Weighted clusters for a compass-type model on the trellis lattice, K = (−1, −1, −1)

Spins 1/2 with Pauli matrices σ = (X, Y, Z) sit on the infinite trellis lattice (3³.4²). Its 2D cell has two sites (A1, A2), and A1(1,0) is A1 shifted by (1,0) cells. Each cell's five bonds form three symmetry classes:
class 1, K₁ = −1: x-bonds A1–A1(1,0), A2–A2(1,0) (making chains)
class 2, K₂ = −1: y-bonds A1–A2, A1–A2(1,0) (making chains)
class 3, K₃ = −1: z-bond A1–A2(0,1) (making dimers)
H = Σ K σᵞᵢσᵞⱼ counts each bond once. Here γ is the bond's own axis. Bound the ground-state energy per site, e.

Bounds are rounded outwards (lower ones down, upper ones up). Gaps and percentages come from the printed numbers.

Let k₁, k₂, k₃ be the means of ⟨σᵞσᵞ⟩ over each class. Then e = −k₁ − k₂ − 0.5 k₃. A site's half of its bonds splits by axis into anticommuting sums, with norms (1, 1, 0.5) at A1. Their squares add, so e ≥ −√(1² + 1² + 0.5²) ≥ −1.5000.

Any state bounds e from above. These repeat a unit along the given cell vectors, perhaps with commuting or disjoint gates on top, so that interval arithmetic can evaluate them on the infinite lattice.
optimized unit | repeated by | e ≤
two unentangled spins | (1,0) (0,1) | −1 + 10⁻⁶
two spins with 5 commuting gates exp(−iθSᶻSᶻ), one a bond, in local axes | (1,0) (0,1) | −1.1874
one 16-site cluster | (3,1) (2,−2) | −1.1539
one 16-site cluster joined by three 4-site gates | (4,0) (2,−2) | −1.1914

For Anderson's cluster bound, spread one cell's total couplings, −2 for k₁, −2 for k₂ and −1 for k₃, over the matching terms in a cluster, to make an operator W. Averaged over its symmetry copies, ⟨W⟩ = 2e in the ground state, so e ≥ λ/2 for its lowest eigenvalue λ. The weights can be tuned, and other terms added with weights that cancel over equivalent places, since neither changes that average. These are five of 38 clusters tried with tuned weights, each the best trade-off of bound and simplicity in its size range, except III, picked as a weaker contrast:
I, A1 with its five neighbours: A1, A2(0,1), A2, A2(1,0), A1(1,0), A1(−1,0)
II, a class-2 bond with its six neighbours: A1, A2, A1(−1,0), A2(1,0), A1(1,0), A2(−1,0), A1(0,−1), A2(0,1)
III, a class-3 bond with its eight neighbours: A1, A2(0,1), A1(1,0), A1(−1,0), A2(1,1), A2(−1,1), A2, A1(0,1), A2(1,0), A1(−1,1)
IV, A1 with its five neighbours and five further sites: A1, A2(0,1), A2, A2(1,0), A1(0,−1), A1(1,−1), A2(1,−1), A1(1,0), A1(−1,0), A2(−1,0), A2(2,0)
V, A1 with its five neighbours and seven further sites: A1, A2(0,1), A2, A2(1,0), A1(0,−1), A1(1,−1), A2(1,−1), A1(1,0), A1(−1,0), A2(−1,0), A2(2,0), A1(2,0), A1(−2,0)

The table has certified lower bounds on e, with the number of free weights in brackets. The gap is from a row's best bound to the best trial state's energy, relative to that energy's magnitude, 1.1914.
cluster | sites | bonds by class | equal weights | tuned weights | added pair terms | added four-site terms | gap | seconds
I | 6 | 3+4+1 | −1.4724 | −1.4368 (2) | −1.3472 (6) | −1.3437 (12) | 13% | 0.2
II | 8 | 4+5+2 | −1.3822 | −1.3384 (3) | −1.3283 (18) | not run | 11% | 0.4
III | 10 | 6+8+3 | −1.4152 | −1.3881 (3) | −1.3157 (12) | not run | 10% | 0.8
IV | 11 | 6+8+3 | −1.3848 | −1.3077 (7) | −1.2882 (48) | not run | 8.1% | 11
V | 13 | 8+10+3 | −1.4036 | −1.2956 (9) | −1.2729 (72) | not run | 6.8% | 67
On V, tuned weights close 51% of the gap from −1.4036 and added pair terms 11%.

Number the sites of V from 1 to 13. Each row's terms share its weight evenly.
for | terms | equal weight | mean in a ground state of that W | tuned weight
k₁ | 1–8, 1–9 | −0.5 | 0.483 | −0.71
k₁ | 3–4 | −0.25 | 0.540 | −0.59
k₁ | 3–10, 4–11 | −0.5 | 0.599 | −0.58
k₁ | 5–6 | −0.25 | 0.437 | 0
k₁ | 8–12, 9–13 | −0.5 | 0.681 | −0.12
k₂ | 1–3, 1–4 | −0.4 | 0.295 | −1.03
k₂ | 3–9, 4–8 | −0.4 | 0.488 | −0.69
k₂ | 5–7, 6–7 | −0.4 | 0.771 | −0.01
k₂ | 8–11, 9–10 | −0.4 | 0.651 | −0.19
k₂ | 10–13, 11–12 | −0.4 | 0.694 | −0.08
k₃ | 1–2 | −1/3 | 0.689 | −0.34
k₃ | 3–5, 4–6 | −2/3 | 0.437 | −0.66
Equal weights let k₂ be 0.295 on 1–3 but 0.771 on the equivalent 5–7. Tuning gives these two terms the weights −0.52 and −0.0050, and both means become 0.534 in a mixture of the tuned W's lowest states. With these rounded weights, interval Cholesky factorization proves W ≥ −2.5915, so e ≥ −1.2958. The table's −1.2956 comes from a separate certificate, with the weights tuned to seven decimals.

That optimum still tells apart operators that the lattice makes equivalent. Added terms equalize the set below, the best of up to four tried, using four of the 63 further free weights.
added terms | mean beforehand | weight
Y₁Y₈, Y₁Y₉ | 0.553 | 0.152
Y₃Y₄ | 0.547 | −0.018
Y₄Y₁₁, Y₃Y₁₀ | 0.477 | −0.142
Y₅Y₆ | 0.741 | 0.019
Y₈Y₁₂, Y₉Y₁₃ | 0.505 | −0.011
The twelve earlier weights are now −0.553, −0.783, −0.572, −0.013, −0.079, −1.062, −0.787, −0.025, −0.056, −0.07, −0.24, −0.76. With this rounding, W ≥ −2.5826, so e ≥ −1.2913, a gain of 0.0045. The table's −1.2729 comes from a separate certificate, with all 72 free weights tuned to seven decimals.

The best lower bound is the table's entry for V with added pair terms, whose certificate isn't printed. So −1.2729 ≤ e ≤ −1.1914, which is 0.1914 to 0.2729 below the unentangled state's −1. Diagonalizing 16 sites with periods (4,0) (1,−2) gives an uncertified −1.2709.
uncertified mean | optimum of cluster V | best trial state | difference × coefficient in e
k₁ | 0.5618 | 0.5108 | 0.0510
k₂ | 0.5453 | 0.5594 | −0.0141
k₃ | 0.3314 | 0.2427 | 0.0444
The last column adds up to 0.0813, which differs from cluster V's gap of 0.0815 owing to rounding.

Retuning cluster IV, without added terms, at other values of K₃ gives these bounds, beside its uncertified means:
K₃ | e ≥ | k₁ | k₂ | k₃
−1.75 | −1.4795 | 0.53 | 0.47 | 0.55
−1.5 | −1.4145 | 0.55 | 0.50 | 0.49
−1.25 | −1.3570 | 0.56 | 0.52 | 0.43
−0.75 | −1.2674 | 0.59 | 0.57 | 0.28
−0.5 | −1.2368 | 0.59 | 0.60 | 0.20
0 | −1.2088 | 0.59 | 0.62 | 0.0001
Used as a trial state at another K₃, the original ground state has energy e + (0.5 k₃)(K₃ + 1), which can't be below that row's bound. Since e ≤ −1.1914, K₃ = 0 gives k₃ ≥ (−1.2088 + 1.1914)/0.5 ≥ −0.035 and K₃ = −1.75 gives k₃ ≤ (−1.4795 + 1.1914)/(−0.375) ≤ 0.769.